A ±J spin glass on the honeycomb lattice, repeating every 18 sites

The infinite honeycomb lattice consists of the integer points (x, y) with x − y not divisible by 3, with metric R² = x² + xy + y². Spins σ = ±1 have H = −Σ J σσ′, with bonds on the pairs at R² = 1. The couplings have periods (3,3) and (−3,6). A cell's sites are a (1,0), b (0,1), c (2,1), d (0,2), e (1,2), f (3,2), g (−1,3), h (1,3), i (2,3), j (−1,4), k (0,4), l (2,4), m (−2,5), n (0,5), o (1,5), p (−1,6), q (1,6), r (0,7). Two letters name a bond, which may cross into the next cell. Unless listed, J = 1.

Sample 1: J = −1 on ce, gq, hk.
Sample 2: J = −1 on ab, bl, fr, il, oq.
Sample 3: J = −1 on bd, dg, fi, il, np.

Bound each sample's ground-state energy per cell, E₀, over all configurations of the infinite lattice.

Per cell, E = −S + 2W, where S is the sum of the strengths |J|, and W is that sum over the broken (positive) terms. A loop with a negative product of J is frustrated: it must break a bond. If such loops are weighted so that those through each term add to at most its strength, their total weight is at most W. Those tried here repeat no letter, and loops must close in the infinite lattice.

Sample 1 has S = 27. Its shortest candidates have 6 terms (abdecp, bdgqol, cehifr, dehkjg, fmjgqr, hilonk), and the best weights give W ≥ 3.
The certificate puts weight 1 on abdecp, fmjgqr, hilonk. So E₀ ≥ −27 + 2·3 = −21.
Setting σ = +1 on the whole cell breaks ce, gq, hk, so W = 3 and E₀ = −21. A ground state can break terms with spare strength only at zero density, and here these are am, bl, cr, dg, eh, fi, jk, np, oq.

Sample 2 has S = 27. Its shortest candidates have 6 terms (abdecp, ablifm, cehifr, cpnoqr, fmjgqr, hilonk), and the best weights give W ≥ 3.
The certificate puts weight 1 on abdecp, fmjgqr, hilonk. So E₀ ≥ −27 + 2·3 = −21.
Setting σ = −1 only on l, o breaks ab, fr, no, so W = 3 and E₀ = −21. Strength is spare on am, bl, cr, dg, eh, fi, jk, np, oq.

Sample 3 has S = 27. Its shortest candidates have 6 terms (abdecp, amjknp, cehifr, cpnoqr, dehkjg, hilonk), and the best weights give W ≥ 3.
The certificate puts weight 1/2 on amjknp, abdecp, cpnoqr, cehifr, dehkjg, hilonk. So E₀ ≥ −27 + 2·3 = −21.
Setting σ = +1 only on d, i breaks de, hi, np, so W = 3 and E₀ = −21. Strength is spare on ab, am, bd, bl, dg, fi, fm, fr, gj, gq, il, jm, lo, oq, qr.

All this took 0.1 s.